Frustrating spins 1/2 on an 8-site fragment of the body-centred cubic lattice

All 8 sites have spin s = 1/2. H = Σ J Sᵢ·Sⱼ over 11 bonds:
J = 3 on 1–3, 1–4, 2–3, 2–4, 3–5, 3–6, 7–8
J = −1 on 4–7, 5–8, 6–8
J = x on 3–7
As x rises from 0, bound the first point x* at which the ground state's total spin changes.

Bounds are rounded outwards (lower ones down, upper ones up), and the intercepts and slopes of the states' lines are rounded up.

Write H = A + xB. For x ≤ 0, Lieb–Mattis applies to the sublattices {1,2,5,6,8} and {3,4,7}, of spins 5×1/2 = 5/2 and 3×1/2 = 3/2, so S = 1. Let E be the lowest energy with S = 1, and F that of the other 4 sectors. Certified diagonalization (<0.1 s) gives, at x = 0:
S | multiplets | energy ≥ | slope ⟨B⟩ ≤
0 | 14 | −8.276 | 0.027
1 | 28 | −9.726 | 0.096
2 | 20 | −7.019 | −0.030
3 | 7 | −3.308 | −0.081
4 | 1 | 4.499 | 0.251

Split B into solvable pieces:
  S₃·S₇ ≥ −(1/2)×(1/2 + 1) = −0.75
So B ≥ −0.75. By Weyl, F ≥ −8.276 − 0.75x while E's state at x = 0 gives E ≤ −9.725 + 0.096x, so x* ≥ 1.449/0.846 ≥ 1.71.

E and F are concave, so they lie above their chords and below their states' lines ⟨A⟩ + x⟨B⟩. The spin holds while one of E's lines is under F's chords, and has changed once one of F's lines is under E's chords.
x = 2: E ≥ −9.625 with line −9.62 − 0.001x, and F ≥ −8.346 (S = 0) with line −8.135 − 0.105x.
  [0, 2] is safe: at worst, at 2, −9.622 < −8.346.

So S = 1 for every x up to 2, and x* is larger, if it exists. Classical spins start to cant near 1.75. Further diagonalization finds a ground state with S = 1 at x = 3, 5 and 10.